Five s and d bosons between the U(5) and O(6) limits: the lowest L = 2 level

In the interacting boson model of a nucleus, five bosons occupy one s and five d states. With n_d the number of d bosons, d̃_m = (−1)^m d_(−m) and T_k = [d† × d̃] coupled to rank k,
H = 4 n_d − Q·Q + 5 T₃·T₃, Q = d†s + s†d̃,
in units of the quadrupole strength. Bound E, the lowest energy with angular momentum L = 2.

After allowing for any numerical error, bounds are rounded outwards (lower ones down, upper ones up), and gaps come from the printed numbers. In the pair matrices, diagonal elements are rounded down, and the others away from zero.

Q is a generator of O(6), and Q·Q = σ(σ + 4) − τ(τ + 3) in the labels of O(6) and O(5). Also T₃·T₃ = τ(τ + 3)/2 − L(L + 1)/10. So at L = 2, H = f − σ(σ + 4), with f = 4 n_d + 3.5 τ(τ + 3) − 3, and E is at least the sum of the parts' minima. This L allows τ = 1, 2, 4, 5 with n_d = τ, τ + 2, …, and f is least at n_d = 1, τ = 1. With σ ≤ 5, E ≥ 15 − 45 ≥ −30.00. The two parts both conserve τ, and together are tridiagonal in n_d, since σ(σ + 4) = 5·9 − P†P with P = d̃·d̃ − s². At τ = 1 the diagonal is (−18, −6, 22) and the off-diagonal −(√168, √72), with no eigenvalue below −26.73. Next, τ = 2 has none below −3.43, τ = 4 none below 66.00 and τ = 5 none below 112.00. So E ≥ −26.73, which is sharp up to rounding, as these matrices are all of H.

H is also a sum over 10 pairs, once one-body terms are shared among 4 partners. On the pair states (s², d²) of spin 0, (sd, d²) of spin 2 and d² of spin 4, the pair Hamiltonian, rounded so that its lowest eigenvalues can only fall, is [−2.5, −4.4722; −4.4722, −9], [−0.75, 0; 0, 13] and 6, with lowest eigenvalues ≥ −11.2784, −0.75 and 6. So E ≥ 10·(−11.2784) ≥ −112.79. Fixing ⟨L·L⟩ = 6 gives −50.57. That optimum is no state, since its unrounded moments give ⟨|d†s − s†d̃|²⟩ ≈ −17 and ⟨T₃·T₃⟩ ≈ −2.9.

Squares of one-body operators can't be negative, so they can be subtracted from H first, as can any multiple of L·L − 6, which vanishes in this sector. The best choice, rounded, is O₁†·O₁ + 3.5 T₃·T₃ + 0.6 (L·L − 6), with O₁ = −0.4 d†s + 0.8 s†d̃. The pair matrices become [−2.54, −3.0411; −3.0411, 3.79], [−3.675, 0; 0, 6.79] and −3.71, with lowest eigenvalues ≥ −3.7643, −3.675 and −3.71. So E ≥ 10·(−3.7643) ≥ −37.65. Unrounded, the bound is −37.33. Reoptimized, it falls to −38.01 without the squares of rank 2 and −37.97 without T₃·T₃, while any other one kind can be left out to these digits.

The lowest L = 2 states of the three symmetry limits, and diagonalization (25 states), give upper bounds. The relaxations' moments are uncertified.
source | bound on E | ⟨n_d⟩ | ⟨n_d²⟩ | ⟨Q·Q⟩ | ⟨T₃·T₃⟩
U(5) vibrator | ≤ −17.99 | 1.00 | 1.00 | 29.00 | 1.40
O(6) γ-soft rotor | ≤ −25.99 | 2.00 | 5.20 | 41.00 | 1.40
SU(3) rotor | ≤ −5.34 | 3.07 | 10.69 | 34.16 | 3.30
diagonalization | ≤ −26.72 | 1.66 | 3.70 | 40.35 | 1.40
with squares (20 ms) | ≥ −37.33 | 1.59 | 4.98 | 43.68 | 0.00
pairs and L·L (20 ms) | ≥ −50.57 | 2.55 | 12.74 | 46.15 | −2.92
So −26.73 ≤ E ≤ −26.72, with the lower bound from the tridiagonal matrices. Relative to the quadrupole energy 40.35, the gaps are 8.1% for the separate Casimirs, 59% for pairs with ⟨L·L⟩ fixed and 26% with squares. Those last two fix only the mean of L·L, and mixing 3/55 of the true L = 10 level into the L = 0 one meets that at the energy (3/55)·60.00 + (52/55)·(−39.33) ≈ −33.91, which no positivity condition could exclude.

Two lower bounds and the upper bound, for even L up to 8:
L | tridiagonal | with squares | E ≤
0 | −39.34 | −39.38 | −39.33
2 | −26.73 | −37.33 | −26.72
4 | −10.43 | −25.54 | −10.42
6 | 9.50 | −5.95 | 9.51
8 | 33.00 | 21.01 | 33.01
E(2) − E(0) lies between 12.60 and 12.62, and the ratio [E(4) − E(0)]/[E(2) − E(0)] between 2.29 and 2.30, which excludes a harmonic vibrator's 2 and a rigid rotor's 10/3.